Ground state of a quantum graph with one independent loop and five Dirichlet ends

The wires are CF, BO, DO, EO of length 1; AB, CE, EG, GH, GJ, JK, JM, JO, KO of length 2; BC, CD, DF, FI, KL of length 3. On each, the Hamiltonian is −d²/dx². At an end marked O, ψ = 0. At the vertices A to M, ψ is continuous and its outgoing slopes add up to zero. Bound the lowest level λ₁.

Bounds are rounded outwards (lower ones down, upper ones up), and the tabulated energies are rounded up. Gaps come from the printed bounds.

The total length is 37, and cutting AB, FI, GH, JM or KL would isolate a part from O, so rearrangement onto an interval with one free end gives λ₁ ≥ π²/5476 ≥ 0.00180.

The torsion function w solves −w″ = 1. Its vertex values, named after the vertices, obey Σ(own − neighbour's)/ℓ = Σℓ/2, summed over a vertex's wires, of lengths ℓ:

A − B = 2
−3A + 11B − 2C = 18
−2B + 13C − 2D − 3E − 6F = 27
−2C + 10D − 2F = 21
−C + 4E − G = 5
−6C − 2D + 10F − 2I = 21
−E + 3G − H − J = 6
−G + H = 2
−2F + 2I = 9
−G + 4J − K − M = 8
−3J + 8K − 2L = 21
−2K + 2L = 9
−J + M = 2

So (A, B, C, D, E, F, G, H, I, J, K, L, M) = (3026, 2302, 4864, 2878, 2916, 5725, 4990, 5714, 7354, 4168, 3894, 5523, 4892)/362.

wire | ℓ | w, with x from the first end | maximum | ∫w | ∫w²
AB | 2 | 1513/181 − x²/2 | 8.359 at A | 15.38 | 119
BC | 3 | 1151/181 + 1397x/362 − x²/2 | 13.44 at C | 31.94 | 353
CD | 3 | 2432/181 − 119x/362 − x²/2 | 13.44 at C | 34.33 | 401
CE | 2 | 2432/181 − 306x/181 − x²/2 | 13.44 at C | 22.16 | 250
CF | 1 | 2432/181 + 521x/181 − x²/2 | 15.81 at F | 14.71 | 217
DF | 3 | 1439/181 + 746x/181 − x²/2 | 15.81 at F | 37.90 | 495
EG | 2 | 1458/181 + 1399x/362 − x²/2 | 13.78 at G | 22.51 | 259
FI | 3 | 5725/362 + 3x − x²/2 | 20.315 at I | 56.44 | 1067
GH | 2 | 2495/181 + 2x − x²/2 | 15.78 at H | 30.24 | 458
GJ | 2 | 2495/181 − 49x/362 − x²/2 | 13.78 at G | 25.97 | 338
JK | 2 | 2084/181 + 225x/362 − x²/2 | 11.71 at x = 225/362 | 22.94 | 263
JM | 2 | 2084/181 + 2x − x²/2 | 13.51 at M | 25.69 | 331
KL | 3 | 1947/181 + 3x − x²/2 | 15.26 at L | 41.27 | 573
BO | 1 | 1151/181 − 2121x/362 − x²/2 | 6.359 at B | 3.26 | 14
DO | 1 | 1439/181 − 2697x/362 − x²/2 | 7.950 at D | 4.06 | 22
EO | 1 | 1458/181 − 2735x/362 − x²/2 | 8.055 at E | 4.11 | 22
JO | 2 | 2084/181 − 861x/181 − x²/2 | 11.51 at J | 12.18 | 96
KO | 2 | 1947/181 − 1585x/362 − x²/2 | 10.76 at K | 11.42 | 85

For a positive function, the least value of −w″/w is a lower bound (Barta), so λ₁ ≥ 1/max w ≥ 0.04922. As a trial state, w gives λ₁ ≤ ∫w/∫w² ≈ 416.5/5363, at most 0.07767.

Grounding one more vertex (ψ = 0 there) gives a lowest level of at most λ₂. The new torsion function peaks at 19.67 for A, 18.62 for B, 14.76 for C, 15.39 for D, 17.28 for E, 14.92 for F, 18.85 for G, 19.59 for H, 15.11 for I, 19.61 for J, 20.04 for K, 20.20 for L and 20.03 for M. With C grounded it has A = 5, B = 3, D = 3, E = 110/27, F = 9/2, G = 305/27, H = 359/27, I = 9, J = 284/27, K = 277/27, L = 797/54, M = 338/27 and peaks at L, so Barta gives λ₂ ≥ 0.0677.

With more digits, the energy of w is 416.51/5362.6 ≈ 0.07767, and its variance is 37/5362.6 − 0.07767² ≈ 0.000867. Temple's inequality needs λ₂ above that energy, so 0.0677 is of no use with w. Each further step solves −v″ = w and replaces w by v. The table gives its energy and variance, and Temple's bound both with λ₂ ≥ 0.0677 and with λ₂ ≥ 0.0935, which an exact count of levels proves.

step | upper | variance | lower, with 0.0677 | with 0.0935 | smaller gap/upper | time so far
1 | 0.07767 | 0.000867 | no bound | 0.02290 | 71% | <1 ms
2 | 0.07566 | 3.91×10⁻⁵ | no bound | 0.07346 | 2.9% | 3 ms
3 | 0.07526 | 1.14×10⁻⁵ | no bound | 0.07463 | 0.84% | 5 ms
4 | 0.07507 | 6.1×10⁻⁶ | no bound | 0.07473 | 0.45% | 8 ms

With the bound on λ₂ at 1.25 times the last energy, this converges slowly. On a wire of length ℓ, a solution of energy k² is fixed by its end values, which allows an exact count. The number of levels below k² is Σ⌊kℓ/π⌋ plus the number of negative Gaussian pivots of the vertex matrix with diagonal Σ cot kℓ and off-diagonals −1/sin kℓ.

Here every kℓ is below π, so only the pivots count.

k | pivots, A to M | count
0.2734 | 1.64, 3.89, 6.59, 5.15, 6.26, 2.22, 4.27, 0.777, 0.062, 3.92, 3.28, 0.362, 0.00014 | 0
0.2735 | 1.64, 3.89, 6.59, 5.15, 6.26, 2.22, 4.27, 0.776, 0.061, 3.91, 3.27, 0.361, −0.013 | 1

The count alone gives 0.074747 ≤ λ₁ ≤ 0.074803.